Random springs in a harmonic fluorite lattice AB₂: the zero-point energy

Atoms of mass 1 (A) and 3 (B) on an infinite fluorite lattice AB₂ move in three dimensions. A spring along the unit vector d costs ½K(d·(x_i − x_j))², with K = 2 to first neighbours (8/3 springs per atom) and K = 1 to second neighbours (B–B only, 2 springs per atom). Independently, with probability 1/2, each spring has its stiffness multiplied by 3.
Bound the quantum ground-state energy per atom, e, with ħ = 1.

Bounds and ranges, including those in percent, are rounded outwards (lower ends down, upper ends up). Gaps and other percentages come from the printed bounds.

Let ξ = 1 or 3 be the factor on a spring's stiffness, so that ξ_k = ⟨ξᵏ⟩ = 2, 5, 14, 41. With D the force-constant matrix in mass-weighted coordinates, e = ½ tr √D per atom. This is 2.2773 to 2.2784 if every ξ = 1, and 3.9444 to 3.9462 if every ξ = 3. It is jointly concave in the ξ's and, as a trace norm, jointly convex in their square roots. By Jensen's inequality, the uniform crystal with ξ = 2 gives e ≤ 3.223, and that with ξ = 1.866 ≤ ⟨√ξ⟩² gives e ≥ 3.110. The latter is also the energy of two pure domains, up to rounding.

At most μ₀ = 3 modes per atom can have ω > 0. The moments μ_k = tr Dᵏ per atom are sums over closed walks on the springs. Staying on one has the weight K(1/m_i + 1/m_j), and stepping to another at the same atom ±K/m times the cosine of their angle. Using one spring j times brings a factor ξ_j:
μ₁ = (76/9)ξ₁ = 152/9
μ₂ = (536/27)ξ₂ + (1700/81)ξ₁² = 14840/81
μ₃ = (4144/81)ξ₃ + (12808/81)ξ₁ξ₂ + (19456/729)ξ₁³ = 1830512/729
μ₄ = (32864/243)ξ₄ + (403520/729)ξ₁ξ₃ + (2055908/6561)ξ₂² + (3048584/6561)ξ₁²ξ₂ − (243584/6561)ξ₁⁴ ≈ 37576.52

Now 2e sums ω over the modes, and μ_k sums ω²ᵏ. By Hölder's inequality, e ≤ ½√(μ₀μ₁) ≤ 3.560 and e ≥ ½√(μ₁³/μ₂) ≥ 2.563. Polynomials that are nonnegative for ω ≥ 0 and have no odd power beyond ω, summed over the modes, do better:
(ω − 1.5)²(ω − 4)²(ω² + 11ω + 36.25) = ω⁶ − 42.5ω⁴ + 841.5625ω² − 1996.5ω + 1305 ≥ 0, so 3993e ≤ 1305μ₀ + 841.5625μ₁ − 42.5μ₂ + μ₃, or e ≤ 3.219.
ω(ω − 2)²(ω − 4)²(11ω³ + 132ω² + 556ω + 864) = 11ω⁸ − 456ω⁶ + 6576ω⁴ − 47360ω² + 55296ω ≥ 0, so 110592e ≥ 47360μ₁ − 6576μ₂ + 456μ₃ − 11μ₄, or e ≥ 2.954.

Such polynomials with n double roots need the moments up to μ_2n, and the best roots are Gauss nodes. The moments are exact, from an expansion in the fluctuations of ξ with the listed number of terms.
n | μ_2n/μ_(2n−1) | terms | e ≥ | e ≤ | gap/upper bound | seconds from n − 1 to n
2 | 15.0 | 8151 | 2.957 | 3.215 | 8.0% | 0.02
3 | 16.1 | 131169 | 3.075 | 3.177 | 3.2% | 0.4
4 | 16.8 | 2102853 | 3.115 | 3.164 | 1.5% | 8
In all, 3.115 ≤ e ≤ 3.164.

The random mixture lies 0.08% to 1.71% above two pure domains. At other probabilities, with n = 3 or the domains for the lower bound:
probability | μ₁ | μ₂ | e ≥ | e ≤ | excess over domains
0.1 | 152/15 | 2968/45 | 2.444 (domains) | 2.478 | at most 1.4%
0.25 | 38/3 | 961/9 | 2.694 (domains) | 2.749 | at most 2.1%
0.75 | 190/9 | 21881/81 | 3.527 (domains) | 3.580 | at most 1.5%
0.9 | 1064/45 | 327.33 | 3.777 (domains) | 3.810 | at most 0.86%